Ground-state conditions on ⟨X⟩ for the transverse-field Ising ferromagnet on the bond-decorated honeycomb lattice, h = 3

Spins 1/2 with Pauli matrices X, Y, Z sit on the infinite honeycomb lattice with an extra site on every bond. Its 2D cell has five sites (A1, A2, B1 to B3), and B2(−1,0) is B2 shifted by (−1,0) cells. Each cell's six bonds are equivalent, with J = −1: A1–B1, A1–B2(−1,0), A1–B3(0,−1), A2–B1, A2–B2, A2–B3.
H = Σ J ZᵢZⱼ − h Σ Xᵢ counts each bond once, with h = 3. Bound x(B), the mean of ⟨X⟩ over the B sites, from both sides, for every periodic state that has the least energy per site, e.

Bounds and ranges are rounded outwards (lower ends down, upper ends up). Widths and percentages come from the printed numbers.

Let z be the mean of ⟨ZZ⟩ over the bonds and x(A), x(B) those of ⟨X⟩ over each letter's sites. Then e = −1.2 z − 1.2 x(A) − 1.8 x(B). A ground state is stationary, ⟨[H, O]⟩ = 0 for any local O. It is also stable, ⟨P†[H, P]⟩ ≥ 0, as no local operator P can lower its energy (Bratteli–Kishimoto–Robinson). Both conditions are linear in the state, so they survive averaging over symmetries.

Call B1 site 0 and its neighbours A1, A2 sites 1 to 2. Then
  [H, Z₀]/2i = 3Y₀
  [H, Y₀]/2i = −3Z₀ + X₀Z₁ + X₀Z₂
For P = aZ₀ + ibY₀, stability reads a²(3x(B)) + 2ab(3) + b²(3x(B) + 2z) ≥ 0 for all real a and b. So x(B) > 0 and, since |⟨ZZ⟩| ≤ 1, the determinant gives 3x(B)² + 2x(B) ≥ 3. That alone proves x(B) ≥ 0.720.
Stationarity of Y₀Z₁, with equivalent strings merged, is
  x(B) + 3⟨Y₀Y₁⟩ − 3z + ⟨X₀Z₁Z₂⟩ = 0.

Any state bounds e from above. These repeat a unit along the given cell vectors, perhaps with commuting or disjoint gates on top, so that interval arithmetic can evaluate them on the infinite lattice.
optimized unit | repeated by | e ≤
five unentangled spins | (1,0) (0,1) | −3 + 10⁻⁶
five spins with 6 commuting gates exp(−iθSᶻSᶻ), one a bond, in local axes | (1,0) (0,1) | −3.0976
one 15-site cluster | (1,1) (1,−2) | −3.0841
one 16-site and one 4-site cluster joined by five 4-site gates | (2,−2) (1,1) | −3.1010

The matrix ⟨P†Q⟩ over any list of operators is positive semidefinite in every state. A ground state averaged over symmetries keeps its energy, so entries can be equated under translations and 12 point operations, and many vanish or coincide by spin symmetries and time reversal. Optimizing over the remaining entries, or moments, is a semidefinite program, whose dual certificate is verified in interval arithmetic. Lists are centred on A1 and B1, with 1 included, and reach is the sum of an operator's sites' distances from the centre, in bonds. This positivity uses X, Y, Z to reach 6 (120+123); H's own bond strings to reach 7 (18+18); other Pauli strings on bonds to reach 5 (96+80); products of spins two steps apart to reach 2 (54+45). Stability uses X, Y, Z to reach 5 (93+81); bond strings to reach 3 (54+54). The equations come from those short products O of two listed operators whose commutator needs no new moment. Each row minimizes and maximizes x(B), and also e where no trial energy is assumed.
row | constraints | moments | equations | x(B) | width, of the possible 2 | e | seconds for x(B)
1 | positivity, and e at most the unentangled state's | 1108 | 0 | 0.861 to 1.000 | 7.0% | ≥ −3.1015 | 4
2 | positivity, and e at most the best trial state's | 1108 | 0 | 0.966 to 0.975 | 0.45% | ≥ −3.1015 | 4
3 | positivity and stationarity, with no trial state | 1108 | 64 | −0.979 to 0.979 | 98% | −3.1015 to 3.1015 | 3
4 | row 3, and stability for P on one site | 1108 | 64 | 0.926 to 0.972 | 2.3% | −3.1015 to −3.0055 | 4
5 | row 3, and stability for sums of one-site operators | 1137 | 81 | 0.967 to 0.971 | 0.20% | −3.1015 to −3.0931 | 5
6 | row 5, with bond strings in those sums | 1499 | 248 | 0.970 to 0.971 | 0.050% | −3.1015 to −3.1014 | 11
7 | row 6 without stationarity | 1499 | 0 | 0.970 to 0.971 | 0.050% | −3.1015 to −3.1012 | 26
8 | row 6, and e at most the best trial state's | 1499 | 248 | 0.970 to 0.971 | 0.050% | ≥ −3.1015 | 8
9 | row 8 with longer lists | 3559 | 352 | 0.970 to 0.971 | 0.050% | ≥ −3.1015 | 62

Row 9 takes X, Y, Z to reach 7 (165+153); H's own bond strings to reach 9 (30+26); other Pauli strings on bonds to reach 7 (144+144); three-spin products on connected triples to reach 3 (162+135) for positivity. The trial energy alone (row 2) leaves a window of 0.009, stability and stationarity alone (row 6) leave 0.001, and together (row 8) they leave 0.001. With no wavefunction at all, the conditions prove e ≤ −3.1014, which beats every trial state here.

The rows' certificates aren't printed. Row 1 gives the best lower bound on e, and row 6 the best upper one. So −3.1015 ≤ e ≤ −3.1014. Quantum Monte Carlo on 980 sites at temperature 1/10 gives an uncertified −3.1014 ± 0.0007.
The result is 0.970 ≤ x(B) ≤ 0.971, from row 6. The unentangled state has 1.000, which is ruled out, and the best trial state has 0.971. Row 8 also bounds other symmetry-averaged means:
mean | proved range
z | 0.171 to 0.172
x(A) | 0.956 to 0.958
ZZ on A1–A2 (2 steps apart) | 0.044 to 0.045
ZZ on A1–B2 (3 steps apart) | 0.012 to 0.013
ZZ on A1–A1(1,0) (4 steps apart) | 0.002 to 0.006 (valid, but the solve stopped short)

At other fields, row 6 needs no trial state to give:
h | x(B) | e | width of e's range, relative to its lower end
1 | 0.494 to 0.767 | −1.4224 to −1.2707 | 11%
2 | 0.924 to 0.930 | −2.1557 to −2.1541 | 0.074%
4 | 0.983 to 0.984 | −4.0757 to −4.0755 | 0.0049%
5 | 0.989 to 0.990 | −5.0604 to −5.0602 | 0.0040%
7 | 0.994 to 0.995 | −7.0430 to −7.0429 | 0.0014%